A dilute three-dimensional Bose gas with a hard core and four repulsive steps

Spinless bosons fill space, with ħ = mass = 1 and a pair potential v(r) that is infinite for r < 0.1, 25 up to r = 0.4, 2.25 up to r = 0.5, 1 up to r = 0.7, 0.25 up to r = 1 and 0 beyond. We bound the ground-state energy per particle, e, in the thermodynamic limit, at the densities n = 0.0002, n = 2×10⁻⁷, n = 2×10⁻¹¹ and n = 2×10⁻¹⁸.

Bounds on e are rounded outwards (lower ones down, upper ones up), and the gaps between them come from the printed numbers. Each k² is rounded down.

Solve ∇²f = vf outwards, with sinh(κr)/r and cosh(κr)/r, κ = √v: κ = 5 gives f′/f = 3.024 at r = 0.4, κ = 1.5 gives f′/f = 1.712 at r = 0.5, κ = 1 gives f′/f = 0.8277 at r = 0.7 and κ = 0.5 gives f′/f = 0.3941 at r = 1. Matching 1 − a/r gives the scattering length a = 0.3941/1.3941 = 0.2827. Energies marked * are in units of the dilute limit, 2πna.

Dyson's lemma. If −∇²f + vf = k²f has f > 0 and f′ ≥ 0 up to R, then integrating along rays in the other particles' Voronoi cells gives H ≥ k²X/2, where X counts the particles with a neighbour within R. The others form a packing, so their share is at most √2/(nR³) (Hales), and e ≥ k²(1 − share)/2.

From above, take such an f with f′(b) just above 0, scaled to 1 from b on. Its product over pairs has e = (n/2)∫g(v − ½∇²ln f) (Jackson–Feenberg). The bracket is nonnegative, and as f ≤ 1 the pair distribution obeys g ≤ f²/(1 − h)², with h = n∫(1 − f²). So e ≤ e₂/(1 − h)², where e₂ = (n/2)∫(f′² + vf²).

Quantity | n = 0.0002 | n = 2×10⁻⁷ | n = 2×10⁻¹¹ | n = 2×10⁻¹⁸
na³ | 4.52×10⁻⁶ | 4.52×10⁻⁹ | 4.52×10⁻¹³ | 4.52×10⁻²⁰
R | 24 | 230 | 5500 | 1.2×10⁶
k² | 0.0000626 | 6.98×10⁻⁸ | 5.09×10⁻¹² | 4.9×10⁻¹⁹
packed share | 0.5115 | 0.581 | 0.425 | 0.409
e* ≥ | 0.0430 | 0.0411 | 0.0411 | 0.0407
b | 8 | 80 | 2000 | 400000
h | 0.00927 | 0.000914 | 0.0000569 | 2.28×10⁻⁷
e₂* | 1.0439 | 1.0042 | 1.00017 | 1.0000
e* ≤ | 1.0636 | 1.0061 | 1.0003 | 1.0001

Cells (Lieb–Yngvason). In Neumann cells of side ℓ, keep a share η of the kinetic energy, with gap Δ = ηπ²/(2ℓ²), and turn the rest into UX, with U = (1 − η)k²/2. In the constant state |0⟩ of p particles, let q be the chance that a pair is within R, and q₀ ≤ 1 its value without walls. Then ⟨X⟩ ≥ x = p(q/q₀)(1 − (1 − q₀)^(p−1)), and counting pairs gives ⟨X²⟩/⟨X⟩ ≤ w = min(p, p(p − 1)q[2 + (p − 2)(4q₀ + (p − 3)q)]/x). Since X ≥ X|0⟩⟨0|X/⟨X⟩, the cell's energy Eₚ is at least the smaller root of E² − (Δ + Uw)E + ΔUx, and E₁ = 0. If Eₚ ≥ μp − c up to a p at which Eₚ ≥ μp, superadditivity extends that to all p, and e ≥ μ − c/(nℓ³). The tables show a few p, and their x, w and Eₚ* use unrounded inputs.

n = 0.0002: ℓ = 25, R = 8.2, k² = 0.00163 and η = 0.44 give Δ* = 9.78, U* = 1.28 and q = 0.09914. Take μ* = 0.3322.
p | 2 | 6 | 10
x | 0.1983 | 2.216 | 5.117
w | 2.000 | 6.000 | 10.00
Eₚ* | 0.2051 | 1.771 | 3.332
Eₚ* − μ*p | −0.4593 | −0.2222 | 0.01
The worst of all p ≤ 10 is p = 2, so e* ≥ 0.3322 − 0.4593/3.125, which certifies 0.185.

n = 2×10⁻⁷: ℓ = 310, R = 58, k² = 0.00000438 and η = 0.27 give Δ* = 39.0, U* = 4.50 and q = 0.02202. Take μ* = 0.6981.
p | 2 | 5 | 11 | 16
x | 0.04404 | 0.4226 | 2.144 | 4.381
w | 2.000 | 2.565 | 5.166 | 9.100
Eₚ* | 0.1616 | 1.513 | 6.786 | 11.19
Eₚ* − μ*p | −1.2346 | −1.9775 | −0.8931 | 0.0204
The worst of all p ≤ 16 is p = 5, so e* ≥ 0.6981 − 1.9775/5.9582, which certifies 0.366.

n = 2×10⁻¹¹: ℓ = 9700, R = 1100, k² = 6.37×10⁻¹⁰ and η = 0.12 give Δ* = 177, U* = 7.89 and q = 0.005359. Take μ* = 1.236.
p | 2 | 9 | 18 | 36 | 53
x | 0.01072 | 0.3777 | 1.562 | 6.096 | 12.69
w | 2.000 | 2.448 | 3.860 | 9.796 | 19.69
Eₚ* | 0.07768 | 2.725 | 11.11 | 39.67 | 66.72
Eₚ* − μ*p | −2.39432 | −8.399 | −11.138 | −4.826 | 1.212
The worst of all p ≤ 53 is p = 18, so e* ≥ 1.236 − 11.138/18.25346, which certifies 0.625.

n = 2×10⁻¹⁸: ℓ = 3.9×10⁶, R = 150000, k² = 2.51×10⁻¹⁶ and η = 0.031 give Δ* = 2830, U* = 34.2 and q = 0.0002281. Take μ* = 1.742.
p | 2 | 59 | 118 | 302 | 486
x | 0.0004563 | 0.7754 | 3.107 | 20.01 | 50.79
w | 2.000 | 2.802 | 5.226 | 23.57 | 59.08
Eₚ* | 0.01525 | 25.91 | 103.6 | 648.9 | 1444
Eₚ* − μ*p | −3.46875 | −76.868 | −101.956 | 122.816 | 597.388
The worst of all p ≤ 486 is p = 118, so e* ≥ 1.742 − 101.956/118.638, which certifies 0.882.

Result | n = 0.0002 | n = 2×10⁻⁷ | n = 2×10⁻¹¹ | n = 2×10⁻¹⁸
e* ≥, cells reoptimized for Temple's Ux(Δ − Uw)/(Δ − Ux) | 0.162 | 0.326 | 0.616 | 0.881
best gap/upper bound | 83% | 64% | 38% | 12%